Two protons and five neutrons in the 0f7/2 shell with an attraction in J = 6 pairs alone: bounds on the lowest T = 3/2 level

Two protons and five neutrons occupy one j = 7/2 orbit, a finite basis of 16 states. In MeV,
H = −n₆,
where n_J counts the pairs of angular momentum J = 0, …, 7 (isospin 1 for even J, 0 for odd). The lowest level thus has as many J = 6 pairs as its quantum numbers permit. Bound E, the lowest of the 111 levels with isospin T = 3/2 and any total spin I.

Bounds are rounded outwards (lower ones down, upper ones up), and the certificate's collected terms down. Gaps and percentages come from the printed numbers.

⟨H⟩ depends only on the mean n_J ≥ 0, so minimizing it under any conditions that every state obeys bounds E from below. There are 7·6/2 = 21 pairs, so E ≥ 21·(−1) = −21. Written as a sum over pairs, T² fixes Y = n₀ + n₂ + n₄ + n₆ at T(T + 1)/2 + 3·7·5/8 = 15. These sum rules give −15.00, at n₁ = 6 and n₆ = 15.

The square of the rank-k multipole operator (k = 1, …, 7) can't be negative. Recoupled into pairs, it is G_k = 7 + 2 Σ R_k(J) n_J ≥ 0, with R_k(J) = −8(−1)^J{7/2 7/2 J; 7/2 7/2 k} (a 6j symbol). The isovector one (k ≥ 1) is G′_k = 21 + 2 (Σ_(J even) − 3 Σ_(J odd)) R_k(J) n_J ≥ 0. The SO(5) quasi-spin Casimir gives n₀ = [(7 − v)(15 − v)/4 + t(t + 1) − 15/4]/8 at seniority v and reduced isospin t. State counting allows (v, t) = (1, 1/2), (3, 3/2), (3, 1/2), (5, 3/2) and (5, 1/2), with n₀ = 9/4, 3/2, 9/8, 5/8 and 1/4, so 1/4 ≤ n₀ ≤ 9/4.

Of these 16 inequalities the minimum violates five. Each step imposes the violated one that raises the bound most. Only the closest runners-up are named, and bounds come from the unrounded minima.
1. G₃ = 7 − (462 n₀ + 286 n₁ + 22 n₂ − 186 n₃ − 202 n₄ + 6 n₅ + 238 n₆ − 98 n₇)/231 is −15.9 there. Imposing G₃ ≥ 0 gives E ≥ −13.10, at n₃ = 6, n₄ ≈ 1.90 and n₆ ≈ 13.10. In its place, n₀ ≥ 1/4 would give −14.75, G′₂ (which was −18) would give no gain and G′₄ (which was −2.1) would give no gain.
2. G₄ = 7 + (1386 n₀ + 506 n₁ − 462 n₂ − 606 n₃ + 154 n₄ + 618 n₅ − 462 n₆ + 98 n₇)/693 is −6.56 there. Imposing G₄ ≥ 0 gives E ≥ −12.00, at n₃ ≈ 0.508, n₄ ≈ 3.00, n₆ ≈ 12.00 and n₇ ≈ 5.49. In its place, G′₃ (which was −5.3) would give −12.40, G₂ (which was −2.4) would give −12.52 and n₀ ≥ 1/4 would give −12.73.
3. Imposing n₀ ≥ 1/4 gives E ≥ −11.76, at n₀ = 1/4, n₃ ≈ 1.16, n₄ ≈ 3.00, n₆ ≈ 11.75 and n₇ ≈ 4.84. In its place, G′₂ (which was −4.5) would give −11.96.
4. G′₂ = 21 + (210 n₀ − 510 n₁ + 98 n₂ − 30 n₃ − 70 n₄ + 330 n₅ − 70 n₆ − 294 n₇)/105 is −2.2 there. Imposing G′₂ ≥ 0 gives E ≥ −11.74, at n₀ = 1/4, n₃ ≈ 1.385, n₄ ≈ 3.018, n₅ ≈ 0.2780, n₆ ≈ 11.732 and n₇ ≈ 4.337.
Now all 16 hold. For a certificate, subtract the conditions with rounded multipliers, collect terms, and give all 21 pairs the lowest coefficient:
H ≥ H − 0.4375 G₃ − 0.1875 G₄ − 0.899 (n₀ − 1/4) − 0.00947 G′₂ + 0.2323 (Y − 15)
≥ −7.8337 − 0.1857 n₀ + 0.4507 n₁ + 0.3901 n₂ − 0.1857 n₃ − 0.1857 n₄ − 0.1857 n₅ − 0.1857 n₆ − 0.1857 n₇
≥ −7.8337 − 21·0.1857 ≥ −11.74.
Leaving out one group at a time, the linear program falls to −14.75 without the odd-rank G_k, to −12.03 without the even-rank G_k, to −11.96 without seniority and to −11.76 without the G′_k.

Trial states in this sector bound E from above. The one of seniority 1, with n_J ≈ 2.25, 0.50, 2.36, 1.17, 4.25, 1.83, 6.14, 2.50, gives E ≤ −6.13. The best T = 3/2 vector in 133 determinants (40 ms), with n_J ≈ 0.25, 0, 1.43, 0.55, 3.94, 1.78, 9.39, 3.67, gives E ≤ −9.38. The best vector's excess of 2.36 MeV over −11.74 comes from the certificate's terms (multiplier times value in the unrounded state), led by 0.4375·2.09 for G₃ (39%), 0.5758·1.43 for n₂ (35%), 0.1875·2.78 for G₄ (22%) and 0.00947·9.10 for G′₂ (4%).

For O of the form a†a†a† (T1) or a†a†a (T2), the three-body terms of O†O + OO† ≥ 0 cancel, which leaves 37 matrix conditions on the n_J, of size ≤ 8. Step 4 violates 16, above all T2 at rank 3/2 and isospin 1/2. That one implies 85 n₀ + 5 n₁ + 13 n₂ − 33 n₃ + 45 n₄ + 167 n₅ − 35 n₆ − 23 n₇ ≥ 0, where step 4 has −353, and this cut alone gives −11.02. With all 37, a minimum (uncertified) has n_J ≈ 0.25, 0.00, 1.18, 0.46, 3.96, 1.63, 9.61, 3.91.
conditions | E ≥ | gap | time
sum rules | −15.00 | 232% | <1 ms
linear program | −11.74 | 98% | 1 ms
+ T1 | −10.88 | 62% | 20 ms
+ T2 | −9.61 | 9.5% | 40 ms
Gaps to the upper bound are shares of the 2.42 MeV of binding below −6.96, the mean energy of all T = 3/2 states. So −9.61 ≤ E ≤ −9.38 MeV, with the lower bound from the T2 row, whose own certificate isn't printed.

With two protons, other numbers of neutrons and the least isospin that each allows, the two lower bounds and the upper one are:
neutrons | levels | linear program | + T1, T2 | E ≤
3 | 82 | −6.00 | −5.08 | −4.97
4 | 124 | −9.03 | −7.46 | −7.16
5 | 111 | −11.74 | −9.61 | −9.38
6 | 64 | −14.46 | −12.07 | −11.60
7 | 21 | −16.43 | −14.71 | −13.97
The second difference E(4) + E(6) − 2E(5) is therefore between −0.77 and 0.46 MeV. Its sign is left open.